Finite-size gap criteria for a 4-state chain with a matrix-product ground state

On an infinite chain with the states |0⟩, |1⟩, |2⟩, |3⟩, Ω has amplitudes ⋯A(s₁)A(s₂)⋯, where
A(0) = [[1,−1], [1,−1]]
A(1) = [[0,1], [−1,−2]]
A(2) = [[2,−1], [−1,−1]]
A(3) = [[3,−1], [0,−2]]
In H = Σhᵢ, each h projects 2 adjacent sites on the kernel of their density matrix in Ω. Bound the bulk gap Δ.

All bounds are rounded outwards (lower ones down, upper ones up). The percentage width comes from the printed bounds, as does the factor after “at least”, which is rounded down.

The entries of A(s₁)A(s₂) give the 2-site states that occur in Ω:
(1,1): |01⟩ + 3|02⟩ + 3|03⟩ + |10⟩ − |11⟩ − |12⟩ + |20⟩ + |21⟩ + 5|22⟩ + 6|23⟩ + 2|30⟩ + |31⟩ + 7|32⟩ + 9|33⟩
(1,2): 3|01⟩ + |03⟩ − |10⟩ − 2|11⟩ − |12⟩ − 2|13⟩ − |20⟩ + 4|21⟩ − |22⟩ − 2|30⟩ + 5|31⟩ − 2|32⟩ − |33⟩
(2,1): |01⟩ + 3|02⟩ + 3|03⟩ − 3|10⟩ + 2|11⟩ − 3|13⟩ − 2|20⟩ + |21⟩ − |22⟩ − 3|23⟩ − 2|30⟩ + 2|31⟩ + 2|32⟩
(2,2): 3|01⟩ + |03⟩ + 3|10⟩ + 3|11⟩ + 3|12⟩ + 5|13⟩ + 2|20⟩ + |21⟩ + 2|22⟩ + 3|23⟩ + 2|30⟩ + 4|31⟩ + 2|32⟩ + 4|33⟩
They span 4 of 16 dimensions. Products of length 1 span all 2×2 matrices and 2 sites have exactly 4 zero-energy states. So on any longer stretch those differ only by their end indices, and Ω is the infinite chain's only one. The range of h is the orthogonal complement, spanned by these vectors:
|00⟩
|02⟩ − |11⟩ + |12⟩ − |22⟩ + |30⟩; |01⟩ + |20⟩ + |21⟩ − |31⟩ + |32⟩ − |33⟩; |01⟩ + |02⟩ − |03⟩ − |20⟩ − |21⟩ − |22⟩ + |23⟩; |01⟩ + |02⟩ − |10⟩ + |12⟩ + |23⟩ − |31⟩ − |32⟩; |01⟩ − |11⟩ + |20⟩ − |21⟩ − |22⟩ − |23⟩ + |33⟩; |03⟩ − |10⟩ − |12⟩ + |13⟩ + |20⟩ + |22⟩ − |33⟩; |03⟩ + |10⟩ + |21⟩ − |23⟩ − |31⟩ − |32⟩ + |33⟩; |01⟩ − |02⟩ − 2|20⟩ − |21⟩ + |22⟩; |02⟩ − |03⟩ + |20⟩ + |22⟩ − |23⟩ − |30⟩ − |32⟩ + |33⟩; |01⟩ + |03⟩ − |13⟩ − |21⟩ + 2|30⟩ − |32⟩; |01⟩ − |03⟩ − 2|10⟩ + 2|30⟩

H² is H plus anticommutators, and only those of overlapping terms can be negative. Projectors obey {h₁,h₂} ≥ −c(h₁ + h₂), where c² is the largest eigenvalue x < 1 of h₁h₂. Its distinct blocks with such an x above 0:
On the 63 states connected to |001⟩ h₁ and h₂ have ranks 47 and 47; x = 0.838
So c ≤ 0.916: H² ≥ (1 − 2c)H has coefficient −0.832 and fails.

Finite-size criteria. Let εₘ be the least nonzero level of m consecutive terms. Here ε₄ ≥ 0.0572, so for weights wⱼ the translates of (Σwⱼhⱼ)² sum to at least ε₄(Σwⱼ)²H/4, by Cauchy–Schwarz. That sum counts the products of terms n apart with weight qₙ = Σwⱼwⱼ₊ₙ. Compared with q₁H², it lacks only products of commuting terms, which are ≥ 0, and h² = h bounds its excess.
Knabe's flat weights: w = (1, 1, 1, 1), q = (4, 3, 2, 1), so 3H² + H ≥ (4²/4)·0.0572H, which is empty unless ε₄ > 1/4.
Gosset and Mozgunov's j(m + 1 − j): w = (2, 3, 3, 2), q = (26, 21, 12, 4), so 21H² + 5H ≥ (10²/4)·0.0572H, which is empty unless ε₄ > 1/5.

The transfer map E(X) = ΣA(s)XA(s)ᵀ is [[14,−6,−6,4], [−1,−9,−1,2], [−1,−1,−9,2], [3,2,2,10]] on X₁₁,X₁₂,X₂₁,X₂₂. From (x + 8)(x − 16)(x² + 2x − 100) = 0 its top eigenvalue is λ = 16, with left eigenvector L = [[37,−7], [−7,20]] and right R = diag(2, 1). The next in modulus is −11.05, so the correlation length is 2.70.

One site has density matrix [[129,−30,137,236], [−30,185,64,85], [137,64,435,542], [236,85,542,755]]/1504. A single mode Σₓe^(ikx)(Oₓ − ⟨O⟩)Ω is orthogonal to Ω, so Δ is at most its energy f/S, where f and S are the Fourier sums over all x of ⟨O₀†HOₓ⟩ and of the connected Cₓ = ⟨O₀†Oₓ⟩. Cₓ and S come from unrounded values. The 9 best distinct bounds from the |s⟩⟨t|, with k the best multiple of π/2 or π/3 for each O:
O | ⟨O⟩ | C₀, C₁, C₂ | f | k | S | Δ ≤
|0⟩⟨0| | 0.0858 | 0.0784, −0.00736, 0.00638 | 0.1146 + 0.0007099 cos k | π | 0.1313 | 0.868
|1⟩⟨0| | −15/752 | 0.0854, −0.0000239, 0.0000956 | 0.0661 + 0.000602 cos k | π | 0.0862 | 0.760
|1⟩⟨1| | 0.123 | 0.108, 0.0140, 0.0164 | 0.06596 + 0.01140 cos k | 0 | 0.1955 | 0.396
|1⟩⟨2| | 2/47 | 0.287, −0.0112, 0.00832 | 0.166 − 0.0122 cos k | π | 0.367 | 0.486
|1⟩⟨3| | 85/1504 | 0.499, −0.0151, 0.0180 | 0.3213 − 0.07146 cos k | 0 | 0.4997 | 0.500
|2⟩⟨0| | 0.0911 | 0.0775, −0.00730, 0.00434 | 0.109 − 0.00212 cos k | π | 0.123 | 0.904
|2⟩⟨1| | 2/47 | 0.121, −0.0112, 0.00832 | 0.1469 − 0.002062 cos k | π | 199/992 | 0.743
|3⟩⟨0| | 59/376 | 0.0611, −0.0176, 0.0125 | 0.0697 + 0.00329 cos k | π | 0.182 | 0.365
|3⟩⟨1| | 85/1504 | 0.120, −0.0151, 0.0180 | 0.1282 + 0.0003037 cos k | π | 0.2572 | 0.498
Optimizing a plane wave of one tensor B that replaces the A's on 1, 2, 3, 4 sites (12, 48, 192, 768 parameters, 3 s) gives Δ ≤ 0.0264, 0.0234, 0.0231, 0.0230 at k = π.

The lower bounds from each length follow, but no length makes a finite-size criterion positive. A semidefinite program also finds a γ for which H² − γH splits into positive m-term pieces and positive distant products, so Δ ≥ γ.
m | largest matrix | εₘ ≥ | unknowns in the program | γ | seconds
2 | 63 | 0.0847 | 67 | fails (≈ −0.17) | 0.04
3 | 255 | 0.0821 | 1771 | 0.00951 | 4
4 | 1023 | 0.0572 | – | not run | 0.8

So 0.00951 ≤ Δ ≤ 0.0230, a width of 59% of the upper bound. The level ε₄ exceeds Δ by a factor of at least 2.4.

Multiplying A(1) by t and rebuilding h gives these brackets, from γ on 3 terms and B on 3 sites:
t | correlation length | Δ
1/3 | 2.53 | 0.00919 to 0.0240
1/2 | 2.63 | 0.00358 to 0.0209
1 | 2.70 | 0.00951 to 0.0231
2 | 1.27 | 0.0571 to 0.0601
3 | 0.401 | 0.0817 to 0.0818